Onsager's bound for 61 line charges in an anisotropic harmonic trap

61 classical line charges (or point vortices) move in a plane: 40 of kind A (charge q = 1), 15 of kind B (charge q = 4) and 6 of kind C (charge q = 13). A pair at distance r has the energy −qq′ ln r, and the trap gives each particle q(x² + 3y²)/2. Enclose the lowest energy E₀.

Bounds are rounded outwards (lower ones down, upper ones up). Gaps come from the printed bounds, and shares of the gap are rounded so that they add up.

Onsager's idea is to smear each charge over a disc of radius a. By Newton's theorem that can only lower the repulsions, and it adds the self-energy q²(1/8 − ½ ln a). The result is a charged fluid, whose energy is convex in its density, so it can't lie below the fluid's equilibrium.

The fluid. A uniform ellipse with charge Q = 178 and semi-axes X, Y has the inner field 2Q(x/X, y/Y)/(X + Y). To cancel the trap it needs X(X + Y) = 356 and Y(X + Y) = 356/3. So (X + Y)² = 1424/3, X = 16.3401 and Y = 5.4467. Its energy is Q²[3/8 − ½ ln((X + Y)/2)] = 31684[3/8 − ¼ ln(356/3)] = −25951.72.

Smearing also raises a particle's trap energy by (1/2)qa². The two costs are least at a² = (1/2)q, when the disc has the fluid's density, and then total q²(3/8 − ½ ln a). The table uses the unrounded a.
kind | a | cost each | cost in all
A | 0.7071 | 0.54829 | 21.93
B | 1.4142 | 3.22741 | 48.41
C | 2.5495 | −15.70864 | −94.25
Subtracting (−23.91) gives E₀ ≥ −25927.81.

The best of 300 numerical descents gives −25927.81 ≤ E₀ ≤ −25926.41. Smearing adds 161.8 to each of its second moments Σqx², which the table compares with the fluid's.
axis | fluid's edge | farthest particle | fluid's moment | crystal's | smeared crystal's
x | 16.34 | 13.75 | 11882 | 11720 | 11882
y | 5.45 | 4.88 | 1320 | 1158 | 1320

Overlapping discs account for 12.9% of the gap (uncertified, from unrounded values): 24 AA pairs within 1.41, the closest at 1.17 (1.0%); 42 AB pairs within 2.12, the closest at 1.81 (4.0%); 29 AC pairs within 3.26, the closest at 2.91 (4.1%); 11 BB pairs within 2.83, the closest at 2.52 (2.0%); 8 BC pairs within 3.96, the closest at 3.69 (0.9%) and 2 CC pairs within 5.10, the closest at 4.77 (0.9%). The rest is the smeared crystal's energy above the fluid's. Relative to Σq² = 1294, the gap is 0.11%. Other shapes, each at its best size, do no better:
smearing | lower bound | gap
hollow rings | −25990.3 | 4.9%
Gaussian clouds | −25952.8 | 2.0%
discs of one radius, 1.907 | −26019.5 | 7.2%